# A lower bound for every wave function made of electron pairs in fixed orbitals: the out-of-plane π electrons of the molecule C#[C][GaH][OH]

The molecule C₂H₃GaO (SMILES C#[C][GaH][OH], with its heavy atoms numbered from the left). Bond lengths in Å: C1–C2 1.21. We keep 4 electrons in 4 localized RHF/def2-SVP orbitals, and freeze the other 50. Filled in the mean field: 1 = p(O), 2 = π(C1–C2). Empty: 3 = p(Ga), 4 = π*(C1–C2).

H = Σ h_pq E_pq + ½ Σ (pq|rs) (E_pq E_rs − δ_qr E_ps), where E_pq = a†_p↑ a_q↑ + a†_p↓ a_q↓. It is defined by these rounded integrals, in units of 10 millihartree, with h_pq = h_qp and (pq|rs) = (qp|rs) = (rs|pq). Any others are zero.
h11 = −148, h22 = −115, h33 = −79, h44 = −79, h13 = 10, h23 = 2, h24 = 5, h34 = 5
(11|11) = 70, (11|22) = 14, (11|33) = 29, (11|44) = 14, (22|22) = 46, (22|33) = 20, (22|44) = 48, (33|33) = 31, (33|44) = 20, (44|44) = 52
(13|13) = 4, (23|23) = 1, (24|24) = 13, (34|34) = 1
(11|13) = −12, (11|23) = 1, (11|24) = −2, (22|12) = −1, (22|13) = 1, (22|23) = −4, (22|24) = −1, (33|13) = 1, (33|23) = 2, (33|24) = −4, (33|34) = 1, (44|12) = −1, (44|13) = 1, (44|23) = −5
(24|34) = −2

Proved bounds are rounded outwards, the gaps between them come from the printed numbers, and a number after “at most” is rounded up. Means, estimates and other approximate numbers below are rounded one at a time, so a list of them can miss its exact total in the last digit, and one that shows as zero may just be small.

Let E be the lowest energy of 4 electrons among states in which each of these orbitals is either empty or doubly occupied (seniority zero). They include perfect pairing, the antisymmetrized geminal power and pair coupled cluster in these orbitals, so a lower bound on E limits the expectation value of H in any of those wave functions.

## Pairs as hard-core bosons

Let b_p = a_p↓ a_p↑ and N_p = b_p†b_p, which is 0 or 1. The b of different orbitals commute, and b_p b_p† = 1 − N_p. On these states
H = Σ_p (2 h_pp + (pp|pp)) N_p + Σ_{p<q} (4 (pp|qq) − 2 K_pq) N_p N_q + Σ_{p<q} K_pq (b_p†b_q + b_q†b_p),
with K_pq = (pq|pq). Count departures from the mean-field state Φ by x_i = 1 − N_i for its filled orbitals and x_a = N_a for its empty ones. Then the first two sums are
D = −354 + 170 x1 + 128 x2 + 59 x3 + 116 x4 + 56 x1x2 − 108 x1x3 − 56 x1x4 − 78 x2x3 − 166 x2x4 + 78 x3x4

## A trial state

Moving a pair from i to a raises D by some Δ. If that were the only excitation, it would have the amplitude −t, with t = K/(Δ/2 + √(Δ²/4 + K²)), and would lower the energy by K t. These are the main ones.

| i → a | K | Δ | t | K t |
| --- | --- | --- | --- | --- |
| 1 → 3 | 4 | 121 | 0.033 | 0.13 |
| 2 → 3 | 1 | 109 | 0.009 | 0.01 |
| 2 → 4 | 13 | 78 | 0.162 | 2.11 |

Tuning the amplitudes numerically for the lowest energy gives
ψ = exp(−0.03 b3†b1 − 0.01 b3†b2 − 0.16 b4†b2) Φ.
Summing exactly over its 5 configurations gives ⟨x⟩ ≈ (0.001, 0.025, 0.001, 0.025). D has the mean −351.93 and the hops −4.31, both rounded up, so E ≤ −356.24.

## A nearly linear bound on D

The squares will need a positive multiple of each x, so first get rid of most of D's products. They are large, but they are nearly those of the square of the total charge. With y_i = −x_i and y_a = x_a, the sum Σ y is zero, so we may subtract (Σ λ_p y_p)(Σ y). That takes λ_p + λ_q from the coefficient of each y_p y_q, and λ_p from that of x_p, as x² = x. If every y_p y_q had the same coefficient, taking each λ to be half of it would remove them all. In general we tune the λ numerically for the best final bound, together with the bounds on the products that remain. That tuning allows the square of any combination of the b, or of the b†, and not only the simpler squares in the next section. Tuning the λ, with general squares and nothing rounded, reaches a lower bound of about −356.25 (computed, not proved). With
λ = (8, 48, 30, 48),
D = −354 + 162 x1 + 80 x2 + 29 x3 + 68 x4 − 70 x1x3 − 70 x2x4
Drop the positive products. Bound each negative one by its own x, using x_p (1 − x_q) ≥ 0:
−70 x1x3 ≥ −70 x1, −70 x2x4 ≥ −70 x4
That leaves
D ≥ −354 + 92 x1 + 80 x2 + 29 x3 − 2 x4

## Squares that vanish to first order

To first order in its amplitudes, a state like ψ is annihilated by B_i = b_i† + Σ_a t_ia b_a† and by B_a = b_a + Σ_i t_ia b_i. Subtract Σ z_p B_p†B_p from H. That removes the hop between i and a exactly if t_ia = K_ia/(z_i + z_a). The squares of the B also contain z_p x_p + r_p (1 − x_p), where r_p = Σ_q z_q t_pq², which we round up, and the r are what lowers the bound. A hop c between two filled or two empty orbitals becomes a square when |c| (x_p + x_q) is added, so that is taken from the x too. The z should be as large as all this allows. Subtracting μ Σ y trades the filled orbitals' coefficients against the empty ones'. The numerically tuned value μ = −41 leaves room for
z = (51, 40, 69.1, 39.1)
B1 = b1† + (4/120.1) b3†
B2 = b2† + (1/109.1) b3† + (13/79.1) b4†
B3 = b3 + (4/120.1) b1 + (1/109.1) b2
B4 = b4 + (13/79.1) b2

The squares' cross terms also change the hops between two filled or two empty orbitals, to c = K_pq − Σ_s z_s t_ps t_qs. The table below adds up their unrounded sizes for each orbital, and rounds up. The c are about
−0.02 for 1–2, 0.94 for 3–4

| orbital | coefficient of x, with μ | z | r | sizes of its leftover hops | what is left |
| --- | --- | --- | --- | --- | --- |
| 1 | 51 | 51 | 0.077 | 0.03 | 0.047 |
| 2 | 39 | 40 | 1.062 | 0.03 | 0.032 |
| 3 | 70 | 69.1 | 0.06 | 0.94 | 0.02 |
| 4 | 39 | 39.1 | 1.081 | 0.94 | 0.041 |

No leftover is negative. Hence E ≥ −354 − 0.077 − 1.062 − 0.06 − 1.081 = −356.28.

The lower bound is at most 0.04 below the upper bound. Evaluating each nonnegative part in ψ shows where that slack lies.

| part | slack |
| --- | --- |
| the squares for the filled orbitals | 0.00 |
| the squares for the empty orbitals | 0.00 |
| the squares for the leftover hops | 0.03 |
| the products that were dropped or bounded | 0.00 |
| the leftover terms in x, and rounding | 0.00 |
| rounding of the total and of the rows above | 0.01 |

We also tried paying for the hop 3–4 with the square of B3 + B4, for an estimated gain of up to 0.031. But the bound rose by only about 0.016, so we stay with the simpler proof.

## Is the true ground state paired?

Now allow any state, and let E′ be the lowest energy of all. Diagonalizing numerically gives E′ ≈ −356.285. That is below the lower bound on E, which suggests that the answer is no, but isn't a proof.

For a proof we tried a short trial state, chosen from that ground state and limited to six configurations and 20 determinants, but it reaches only about −356.269, which is above the proved bound.

## Result

So −356.28 ≤ E ≤ −356.24 is proved for this Hamiltonian. The window is 0.04 wide (about 0.40 millihartree), against the 2.24 by which the upper bound lies below the mean-field determinant. Diagonalizing in floating point gives E ≈ −356.25, which isn't part of the proof.

# The same method for 10 electrons in 9 orbitals of the molecule S=C1COC1

The molecule C₃H₄OS (SMILES S=C1COC1, with its heavy atoms numbered from the left). Bond lengths in Å: S–C2 1.60; C2–C3, C2–C5 1.50; C3–H6 1.09. We keep 10 electrons in 9 localized RHF/6-31G orbitals, and freeze the other 36. Filled in the mean field: 1 = σ(C2–C3), 2 = σ(C2–C5), 3 = s(S), 4 = σ(C3–H6), 5 = π(S–C2). Empty: 6 = π*(S–C2), 7 = σ*(C2–C3), 8 = σ*(C2–C5), 9 = σ*(C3–H6). Only h_pp and the Coulomb and exchange integrals are kept, as no others matter below.

H = Σ h_pq E_pq + ½ Σ (pq|rs) (E_pq E_rs − δ_qr E_ps), where E_pq = a†_p↑ a_q↑ + a†_p↓ a_q↓. It is defined by these rounded integrals, in millihartree, with h_pq = h_qp and (pq|rs) = (qp|rs) = (rs|pq). Any others are zero.
h11 = −4191, h22 = −3875, h33 = −3132, h44 = −3386, h55 = −3169, h66 = −3265, h77 = −3217, h88 = −2870, h99 = −2476
(11|11) = 706, (11|22) = 425, (11|33) = 209, (11|44) = 407, (11|55) = 315, (11|66) = 420, (11|77) = 634, (11|88) = 420, (11|99) = 404, (22|22) = 706, (22|33) = 209, (22|44) = 240, (22|55) = 315, (22|66) = 420, (22|77) = 420, (22|88) = 634, (22|99) = 238, (33|33) = 559, (33|44) = 152, (33|55) = 383, (33|66) = 331, (33|77) = 214, (33|88) = 214, (33|99) = 149, (44|44) = 686, (44|55) = 200, (44|66) = 240, (44|77) = 420, (44|88) = 236, (44|99) = 635, (55|55) = 401, (55|66) = 396, (55|77) = 311, (55|88) = 311, (55|99) = 196, (66|66) = 468, (66|77) = 413, (66|88) = 413, (66|99) = 234, (77|77) = 619, (77|88) = 416, (77|99) = 418, (88|88) = 619, (88|99) = 233, (99|99) = 636
(12|12) = 16, (13|13) = 1, (14|14) = 18, (15|15) = 11, (16|16) = 26, (17|17) = 155, (18|18) = 18, (19|19) = 17, (23|23) = 1, (24|24) = 1, (25|25) = 11, (26|26) = 26, (27|27) = 18, (28|28) = 155, (29|29) = 1, (35|35) = 54, (36|36) = 40, (37|37) = 4, (38|38) = 4, (45|45) = 3, (46|46) = 8, (47|47) = 23, (48|48) = 1, (49|49) = 157, (56|56) = 116, (57|57) = 8, (58|58) = 8, (59|59) = 2, (67|67) = 24, (68|68) = 24, (69|69) = 3, (78|78) = 20, (79|79) = 21

Let E be the lowest energy of 10 electrons among states in which each of these orbitals is either empty or doubly occupied (seniority zero).

## Pairs as hard-core bosons

On these states
H = Σ_p (2 h_pp + (pp|pp)) N_p + Σ_{p<q} (4 (pp|qq) − 2 K_pq) N_p N_q + Σ_{p<q} K_pq (b_p†b_q + b_q†b_p),
with K_pq = (pq|pq). Count departures from the mean-field state Φ by x_i = 1 − N_i for its filled orbitals and x_a = N_a for its empty ones. Then the first two sums are
D = −21260 + 2344 x1 + 2346 x2 + 2005 x3 + 2134 x4 + 1243 x5 + 734 x6 + 1765 x7 + 1767 x8 + 1818 x9 + 1668 x1x2 + 834 x1x3 + 1592 x1x4 + 1238 x1x5 − 1628 x1x6 − 2226 x1x7 − 1644 x1x8 − 1582 x1x9 + 834 x2x3 + 958 x2x4 + 1238 x2x5 − 1628 x2x6 − 1644 x2x7 − 2226 x2x8 − 950 x2x9 + 608 x3x4 + 1424 x3x5 − 1244 x3x6 − 848 x3x7 − 848 x3x8 − 596 x3x9 + 794 x4x5 − 944 x4x6 − 1634 x4x7 − 942 x4x8 − 2226 x4x9 − 1352 x5x6 − 1228 x5x7 − 1228 x5x8 − 780 x5x9 + 1604 x6x7 + 1604 x6x8 + 930 x6x9 + 1624 x7x8 + 1630 x7x9 + 932 x8x9

## A trial state

Of the 19 excitations with a nonzero K, we keep only the ten with the largest t.

| i → a | K | Δ | t | K t |
| --- | --- | --- | --- | --- |
| 1 → 6 | 26 | 1450 | 0.018 | 0.5 |
| 1 → 7 | 155 | 1883 | 0.082 | 12.7 |
| 1 → 8 | 18 | 2467 | 0.007 | 0.1 |
| 2 → 6 | 26 | 1452 | 0.018 | 0.5 |
| 2 → 7 | 18 | 2467 | 0.007 | 0.1 |
| 2 → 8 | 155 | 1887 | 0.0816 | 12.6 |
| 3 → 6 | 40 | 1495 | 0.027 | 1.1 |
| 4 → 7 | 23 | 2265 | 0.010 | 0.2 |
| 4 → 9 | 157 | 1726 | 0.0902 | 14.2 |
| 5 → 6 | 116 | 625 | 0.1796 | 20.8 |

Tuning the amplitudes numerically for the lowest energy gives
ψ = exp(−0.01 b6†b1 − 0.08 b7†b1 − 0.01 b8†b1 − 0.01 b6†b2 − 0.01 b7†b2 − 0.08 b8†b2 − 0.02 b6†b3 − 0.01 b7†b4 − 0.09 b9†b4 − 0.18 b6†b5) Φ.
Summing exactly over its 56 configurations gives ⟨x⟩ ≈ (0.007, 0.007, 0.000, 0.008, 0.031, 0.032, 0.007, 0.006, 0.008). D has the mean −21200.99 and the hops −120.73, both rounded up, so E ≤ −21321.7.

## A nearly linear bound on D

With y_i = −x_i and y_a = x_a, the sum Σ y is zero, so we may subtract (Σ λ_p y_p)(Σ y). Tuning the λ, with general squares and nothing rounded, reaches a lower bound of about −21335.0 (computed, not proved). With
λ = (1017, 651, 217, 333, 461, 611, 993, 631, 319),
D = −21260 + 1327 x1 + 1695 x2 + 1788 x3 + 1801 x4 + 782 x5 + 123 x6 + 772 x7 + 1136 x8 + 1499 x9 − 400 x1x3 + 242 x1x4 − 240 x1x5 − 216 x1x7 + 4 x1x8 − 246 x1x9 − 34 x2x3 − 26 x2x4 + 126 x2x5 − 366 x2x6 − 944 x2x8 + 20 x2x9 + 58 x3x4 + 746 x3x5 − 416 x3x6 + 362 x3x7 − 60 x3x9 − 308 x4x7 + 22 x4x8 − 1574 x4x9 − 280 x5x6 + 226 x5x7 − 136 x5x8 + 362 x6x8 + 318 x7x9 − 18 x8x9
Keep each positive product k_ia x_i x_a whose filled and empty orbitals are joined by a hop, and drop the other positive products. Bound each negative one by its own x, using x_p (1 − x_q) ≥ 0:
−400 x1x3 ≥ −400 x3, −240 x1x5 ≥ −240 x1, −216 x1x7 ≥ −216 x7, −246 x1x9 ≥ −246 x9, −34 x2x3 ≥ −34 x3, −26 x2x4 ≥ −26 x4, −366 x2x6 ≥ −366 x2, −944 x2x8 ≥ −944 x8, −416 x3x6 ≥ −416 x3, −60 x3x9 ≥ −60 x3, −308 x4x7 ≥ −308 x7, −1574 x4x9 ≥ −460 x4 − 1114 x9, −280 x5x6 ≥ −280 x5, −136 x5x8 ≥ −136 x8, −18 x8x9 ≥ −18 x9
That leaves
D ≥ −21260 + 1087 x1 + 1329 x2 + 878 x3 + 1315 x4 + 502 x5 + 123 x6 + 248 x7 + 56 x8 + 121 x9 + 4 x1x8 + 20 x2x9 + 362 x3x7 + 22 x4x8 + 226 x5x7

## Squares that vanish to first order

Subtract Σ z_p B_p†B_p from H. Subtract the square of b_i†b_a + t_ia too, with the weight k_ia, which uses up a kept product and costs k_ia t_ia². That removes the hop between i and a exactly if t_ia = K_ia/(z_i + z_a + k_ia). The numerically tuned value μ = −205 leaves room for
z = (847, 1101, 620, 1093, 238, 297, 410, 238, 319)
B1 = b1† + (26/1144) b6† + (155/1257) b7† + (18/1089) b8† + (17/1166) b9†
B2 = b2† + (26/1398) b6† + (18/1511) b7† + (155/1339) b8† + (1/1440) b9†
B3 = b3† + (40/917) b6† + (4/1392) b7† + (4/858) b8†
B4 = b4† + (8/1390) b6† + (23/1503) b7† + (1/1353) b8† + (157/1412) b9†
B5 = b5† + (116/535) b6† + (8/874) b7† + (8/476) b8† + (2/557) b9†
B6 = b6 + (26/1144) b1 + (26/1398) b2 + (40/917) b3 + (8/1390) b4 + (116/535) b5
B7 = b7 + (155/1257) b1 + (18/1511) b2 + (4/1392) b3 + (23/1503) b4 + (8/874) b5
B8 = b8 + (18/1089) b1 + (155/1339) b2 + (4/858) b3 + (1/1353) b4 + (8/476) b5
B9 = b9 + (17/1166) b1 + (1/1440) b2 + (157/1412) b4 + (2/557) b5

The squares' cross terms also change the hops between two filled or two empty orbitals, to c = K_pq − Σ_s z_s t_ps t_qs. The table below adds up their unrounded sizes for each orbital, and rounds up. The c are about
14.8 for 1–2, 0.5 for 1–3, 16.7 for 1–4, 9.0 for 1–5, 0.6 for 2–3, 0.8 for 2–4, 9.3 for 2–5, −0.1 for 3–4, 51.2 for 3–5, 2.4 for 4–5, 20.7 for 6–7, 20.3 for 6–8, 1.8 for 6–9, 16.7 for 7–8, 17.6 for 7–9, −0.4 for 8–9

| orbital | coefficient of x, with μ | z | r | sizes of its leftover hops | what is left |
| --- | --- | --- | --- | --- | --- |
| 1 | 882 | 847 | 6.53 | 41.1 | 0.43 |
| 2 | 1124 | 1101 | 3.36 | 25.6 | 0.76 |
| 3 | 673 | 620 | 0.58 | 52.5 | 1.08 |
| 4 | 1110 | 1093 | 4.05 | 20.1 | 0.95 |
| 5 | 297 | 238 | 14.07 | 71.9 | 1.17 |
| 6 | 328 | 297 | 13.23 | 42.9 | 1.33 |
| 7 | 453 | 410 | 13.32 | 55.1 | 1.22 |
| 8 | 261 | 238 | 15.07 | 37.5 | 0.57 |
| 9 | 326 | 319 | 13.7 | 19.9 | 0.8 |

No leftover is negative. The terms k t² add up to at most 0.03. Hence E ≥ −21260 − 6.53 − 3.36 − 0.58 − 4.05 − 14.07 − 13.23 − 13.32 − 15.07 − 13.7 − 0.03 = −21343.94.

The lower bound is at most 22.3 below the upper bound.

| part | slack |
| --- | --- |
| the squares for the filled orbitals | 4.7 |
| the squares for the empty orbitals | 2.1 |
| the squares for the leftover hops | 5.7 |
| the squares of the b_i†b_a + t | 0.1 |
| the products that were dropped or bounded | 9.5 |
| the leftover terms in x, and rounding | 0.2 |

## Putting the other hops to work

A hop K between two filled or two empty orbitals was paid for by the plain square of b_p + b_q or its adjoint, which doesn't vanish on ψ. Use the square of B_p + B_q instead. It pays for part of the main hops as well, and should win back up to about K Σ_s (t_ps + t_qs)².

| hop | K | estimated gain |
| --- | --- | --- |
| 1–2 | 16 | 0.6 |
| 1–3 | 1 | 0.0 |
| 1–4 | 18 | 0.7 |
| 1–5 | 11 | 0.8 |
| 2–3 | 1 | 0.0 |
| 2–4 | 1 | 0.0 |
| 2–5 | 11 | 0.8 |
| 3–5 | 54 | 3.7 |
| 4–5 | 3 | 0.2 |
| 6–7 | 24 | 1.8 |
| 6–8 | 24 | 1.8 |
| 6–9 | 3 | 0.2 |
| 7–8 | 20 | 0.7 |
| 7–9 | 21 | 0.7 |

Do this for 1–2, 1–4, 1–5, 2–5, 3–5, 4–5, 6–7, 6–8, 6–9, 7–8 and 7–9, and skip any hop whose estimate is under 5% of the largest. So subtract Σ Z_pq B_p†B_q, where the matrix Z has z on its diagonal and these K off it, and is positive definite. The amplitudes must now solve Σ_j Z_ij t_ja + Σ_b t_ib Z_ba + k_ia t_ia = K_ia, and r_p = Σ t_pq Z_qs t_sp. With μ = −222, take
z = (866, 1105, 652, 1094, 285, 349, 473, 286, 351)
B1 = b1† + 0.017 b6† + 0.1148 b7† + 0.0117 b8† + 0.0103 b9†
B2 = b2† + 0.0144 b6† + 0.0086 b7† + 0.1109 b8† + 0.0004 b9†
B3 = b3† + 0.0301 b6† + 0.0021 b7† + 0.0032 b8† − 0.0002 b9†
B4 = b4† + 0.0045 b6† + 0.0118 b7† + 0.0003 b8† + 0.1083 b9†
B5 = b5† + 0.1796 b6† + 0.0021 b7† + 0.0037 b8† + 0.0015 b9†
B6 = b6 + 0.017 b1 + 0.0144 b2 + 0.0301 b3 + 0.0045 b4 + 0.1796 b5
B7 = b7 + 0.1148 b1 + 0.0086 b2 + 0.0021 b3 + 0.0118 b4 + 0.0021 b5
B8 = b8 + 0.0117 b1 + 0.1109 b2 + 0.0032 b3 + 0.0003 b4 + 0.0037 b5
B9 = b9 + 0.0103 b1 + 0.0004 b2 − 0.0002 b3 + 0.1083 b4 + 0.0015 b5

The squares' cross terms also change the hops between two filled or two empty orbitals, to c = K_pq − Z_pq − Σ t_ps Z_su t_uq. The table below adds up their unrounded sizes for each orbital, and rounds up. The c are about
−1.3 for 1–2, 0.6 for 1–3, −1.4 for 1–4, −1.8 for 1–5, 0.6 for 2–3, 0.8 for 2–4, −1.6 for 2–5, −0.1 for 3–4, −1.9 for 3–5, −0.5 for 4–5, −2.4 for 6–7, −2.5 for 6–8, −0.9 for 6–9, −2.4 for 7–8, −2.7 for 7–9, −0.2 for 8–9

| orbital | coefficient of x, with μ | z | r | sizes of its leftover hops | what is left |
| --- | --- | --- | --- | --- | --- |
| 1 | 865 | 866 | 6.62 | 5 | 0.62 |
| 2 | 1107 | 1105 | 3.75 | 4.4 | 1.35 |
| 3 | 656 | 652 | 0.33 | 3.3 | 1.03 |
| 4 | 1093 | 1094 | 4.25 | 2.8 | 0.45 |
| 5 | 280 | 285 | 11.32 | 5.8 | 0.52 |
| 6 | 345 | 349 | 11.01 | 5.8 | 1.21 |
| 7 | 470 | 473 | 11.74 | 7.5 | 1.24 |
| 8 | 278 | 286 | 13.78 | 5.2 | 0.58 |
| 9 | 343 | 351 | 12.97 | 3.8 | 1.17 |

No leftover is negative. Rounding the amplitudes leaves hops between filled and empty orbitals whose sizes add up to at most 0.55. The terms k t² add up to at most 0.01. Hence E ≥ −21260 − 6.62 − 3.75 − 0.33 − 4.25 − 11.32 − 11.01 − 11.74 − 13.78 − 12.97 − 0.55 − 0.01 = −21336.33.

The lower bound is at most 14.7 below the upper bound.

| part | slack |
| --- | --- |
| the squares for the filled orbitals | 2.8 |
| the squares for the empty orbitals | 1.2 |
| the squares for the leftover hops | 0.5 |
| the squares of the b_i†b_a + t | 0.1 |
| the products that were dropped or bounded | 9.5 |
| the leftover terms in x, and rounding | 0.7 |
| rounding of the total and of the rows above | −0.1 |

## Testing a natural-orbital functional

Piris's functional PNOF7 prescribes the means of x_p x_q and b_p†b_q directly, without a wave function. Pair the orbitals as 1–7, 2–8, 4–9 and 5–6, and let φ_p = √(⟨x_p⟩(1 − ⟨x_p⟩)). The two orbitals of a pair are excited together, with ⟨b_i†b_a⟩ = −φ_i. Orbitals of different pairs are excited independently, and yet have ⟨b_p†b_q⟩ = −φ_p φ_q. With ⟨x⟩ = 0.009, 0.008, 0.009 and 0.039 for the pairs, which is near its minimum, and 0 for any other orbital, its energy is about −21327.7. That is above the proved bound, so this test doesn't rule these means out.

## Result

So, rounding outwards, −21336.4 ≤ E ≤ −21321.7 is proved for this Hamiltonian. The window is 14.7 millihartree wide, against the 61.7 by which the upper bound lies below the mean-field determinant. Diagonalizing in floating point gives E ≈ −21322.0, which isn't part of the proof.